Whole electrons as constraints: formylphosphaethyne (PCCHO) as the C2–O bond stretches, (6e, 6o)

The model geometry is planar Cs, with these bond lengths in Å: C1–P 1.55; C1–C2 1.45; C2–O 1.20; C2–H 1.11. Angles: P–C1–C2 180°, O–C2–C1 124°, H–C2–C1 114°. From there C2–O is set to r = 1.2, 2.4, 3 and 3.8 Å, the pieces moving rigidly. At each point H is the Coulomb Hamiltonian of 6 electrons in the 6 active orbitals of a ¹A′ CASSCF/cc-pVDZ solution, with 15 inner orbitals (13 a′, 2 a″) kept full. This finite model is defined by its integrals in double precision, and its lower bounds say nothing about the continuum.

The active orbitals are rotated to diagonalize their Löwdin population on one side of the bond, A (P, C1, C2 and H), assigned to A if that exceeds ½, and made natural within each side. At 3.8 Å, A has orbitals 1, 2, 3 and 4 of these (Cs labels):
1 (a′): σ(C2–H); H 1s 42%, C2 2p 35%
2 (a′): on C2; C2 2p 68%, C2 2s 23%
3 (a″): π on C2; C2 2p 85%, P 3p 14%
4 (a′): σ*(C2–H); H 1s 55%, C2 2p 28%
5 (a′): O 2p
6 (a″): O 2pπ

E(r) is H's lowest singlet eigenvalue, in millihartree (mEh) from −491.948 hartree, and the stretching energy is E(3.8 Å) − E(1.2 Å). Do the density-matrix lower bounds share out fractions of an electron, and what does it buy to forbid that?

Energy bounds are rounded outwards (lower ones down, upper ones up). The gaps and percentages that follow come from the printed numbers.

⟨H⟩ is linear in the one- and two-electron density matrices (the moments), so its minimum under conditions that every state obeys is a lower bound, here certified in interval arithmetic. The minimizing moments are called the optimum. With annihilators a, occupations n = a†a and their total N, ⟨B†B⟩ ≥ 0 for any linear combination B of monomials aa (D), a†a† (Q) or a†a (G). For aaa (T1) or a†aa (T2), the three-electron terms cancel in ⟨B†B + BB†⟩ ≥ 0. The moments are spin-invariant, and obey the sum rules ⟨X(N − 6)⟩ = ⟨XS_z⟩ = 0 for X = 1 or a†a.

A count K, meaning a sum of occupations with integer coefficients, has integer eigenvalues, so ⟨(K − j)(K − j − 1)⟩ ≥ 0 for every whole j. This cut is linear in the moments. It says that if ⟨K⟩ has the fractional part f, then K's variance is at least f(1 − f), where G only asks for 0.

Full CI gives a numerically exact trial state Ψ, and a stretching energy of 233.794 mEh. Each lower bound below is followed by its gap to the trial energy, as a share of that. N_A counts the active electrons on A, and is listed by its mean and variance (rounded and uncertified).
r | E ≤ | N_A in Ψ | E ≥ by DQG | its N_A | E ≥ by DQG+T1+T2 | its N_A
1.2 Å | 0.278 | 3.648, 0.616 | −5.04 (2.3%) | 3.649, 0.601 | 0.094 (0.079%) | 3.648, 0.614
2.4 Å | 222.064 | 3.966, 0.077 | 213.70 (3.6%) | 3.945, 0.079 | 221.282 (0.33%) | 3.955, 0.077
3 Å | 232.565 | 3.997, 0.010 | 229.34 (1.4%) | 3.989, 0.013 | 232.497 (0.029%) | 3.996, 0.010
3.8 Å | 234.072 | 4.000, 0.000 | 232.701 (0.59%) | 3.999, 0.001 | 234.069 (0.0013%) | 4.000, 0.000
At 3.8 Å neither optimum clearly breaks the cut for N_A, but other counts can still be too sharp.

At 3.8 Å, Ψ has the leading weights |211011⟩ 0.988, |011211⟩ 0.0078, |111111⟩ 0.0021, |021111⟩ 0.00092 (digits are occupations), and the mean occupations 1.98, 1.00, 1.00, 0.02, 1.00, 1.00. The DQG optimum has 1.98, 1.01, 0.99, 0.02, 1.00, 1.00. A search over coefficients 0 and ±1 now adds, at first one at a time, cuts that are violated by over 0.001 (n with no arrow counts both spins). Each line describes the optimum under the cuts above it, only the first few are shown, and a sum marked ≈ was taken before rounding. From DQG, each line's cut is the best of up to six tried.

From DQG, where E ≥ 232.701:
K = n₁↑ + n₂↓ + n₃↓ + n₄↑ + n₅↓ + n₆↓ − n₁↓ − n₂↑ − n₃↑ − n₄↓ − n₆↑ has the mean 0.5004 and the variance 0.2412, below 0.5004×0.4996 = 0.2500 (in Ψ, 0.5000 and 0.2731). Imposing ⟨K(K − 1)⟩ ≥ 0 gains next to nothing.
K = n₁↑ + n₄↑ + n₆↑ − n₁↓ − n₄↓ has the mean 0.5002 and the variance 0.2436, below 0.5002×0.4998 = 0.2500 (in Ψ, 0.5000 and 0.2544). Imposing ⟨K(K − 1)⟩ ≥ 0 gives E ≥ 232.770, with 5.0% of the gap closed so far.
K = N_A = n₁ + n₂ + n₃ + n₄ has the mean 3.9972 and the variance 0.0006, below 0.9972×0.0028 = 0.0028 (in Ψ, 3.9999 and 0.0002). Imposing ⟨(K − 3)(K − 4)⟩ ≥ 0 gives E ≥ 232.789, with 6.4% of the gap closed so far.
K = n₁↑ + n₃↓ + n₄↑ + n₆ − n₁↓ − n₄↓ has the mean 1.4991 and the variance 0.2466, below 0.4991×0.5009 = 0.2500 (in Ψ, 1.5000 and 0.2593). Imposing ⟨(K − 1)(K − 2)⟩ ≥ 0 gives E ≥ 232.803, with 7.4% of the gap closed so far.
K = n₁↑ + n₃ has the mean 1.9862 and the variance 0.0113, below 0.9862×0.0138 = 0.0136 (in Ψ, 1.9899 and 0.0100). Imposing ⟨(K − 1)(K − 2)⟩ ≥ 0 gives E ≥ 232.821, with 8.8% of the gap closed so far.

At 2.4 Å, the orbitals are 1 [σ(C2–H), a′], 2 [π on C2, a″], 3 [on C2, a′], 4 [σ*(C2–H), a′], 5 [O 2p, a′] and 6 [O 2pπ, a″], with the first 4 on A. Ψ has the leading weights |211011⟩ 0.906, |210021⟩ 0.048, |212001⟩ 0.020, |011211⟩ 0.0073, and the mean occupations 1.98, 0.99, 0.98, 0.02, 1.03, 1.01. The DQG optimum has 1.97, 0.98, 0.97, 0.02, 1.04, 1.02.

From DQG, where E ≥ 213.70:
K = n₃ + n₅ has the mean 2.0057 and the variance 0.0007, below 0.0057×0.9943 = 0.0057 (in Ψ, 2.0009 and 0.0031). Imposing ⟨(K − 2)(K − 3)⟩ ≥ 0 gives E ≥ 213.75, with 0.6% of the gap closed.
K = n₁↑ + n₂ has the mean 1.9693 and the variance 0.0272, below 0.9693×0.0307 = 0.0298 (in Ψ, 1.9811 and 0.0237). Imposing ⟨(K − 1)(K − 2)⟩ ≥ 0 gives E ≥ 213.77, with 0.8% of the gap closed so far.

The lower bounds after up to 26 such cuts each (at most 12 a round), with the share of each gap that the cut for N_A alone closes, and that all of them close (– if the search found none violated by over 0.001 at the start, or there was no gap):
r | DQG and cuts | N_A alone | all cuts | DQG+T1+T2 and cuts | N_A alone | all cuts
1.2 Å | −5.03 (2.3%) | – | 0.2% | 0.094 (0.079%) | – | –
2.4 Å | 213.77 (3.5%) | – | 0.8% | 221.282 (0.33%) | – | –
3 Å | 229.41 (1.3%) | – | 2.2% | 232.497 (0.029%) | – | –
3.8 Å | 232.865 (0.52%) | – | 12% | 234.069 (0.0013%) | – | –

At 3.8 Å, DQG with cuts (2.4 s, the whole search included) is still looser than DQG+T1+T2 without (0.5 s). In this orbital space the stretching energy is at least 232.701 − 0.278 = 232.423 mEh by DQG, and at least 234.069 − 0.278 = 233.791 by DQG+T1+T2.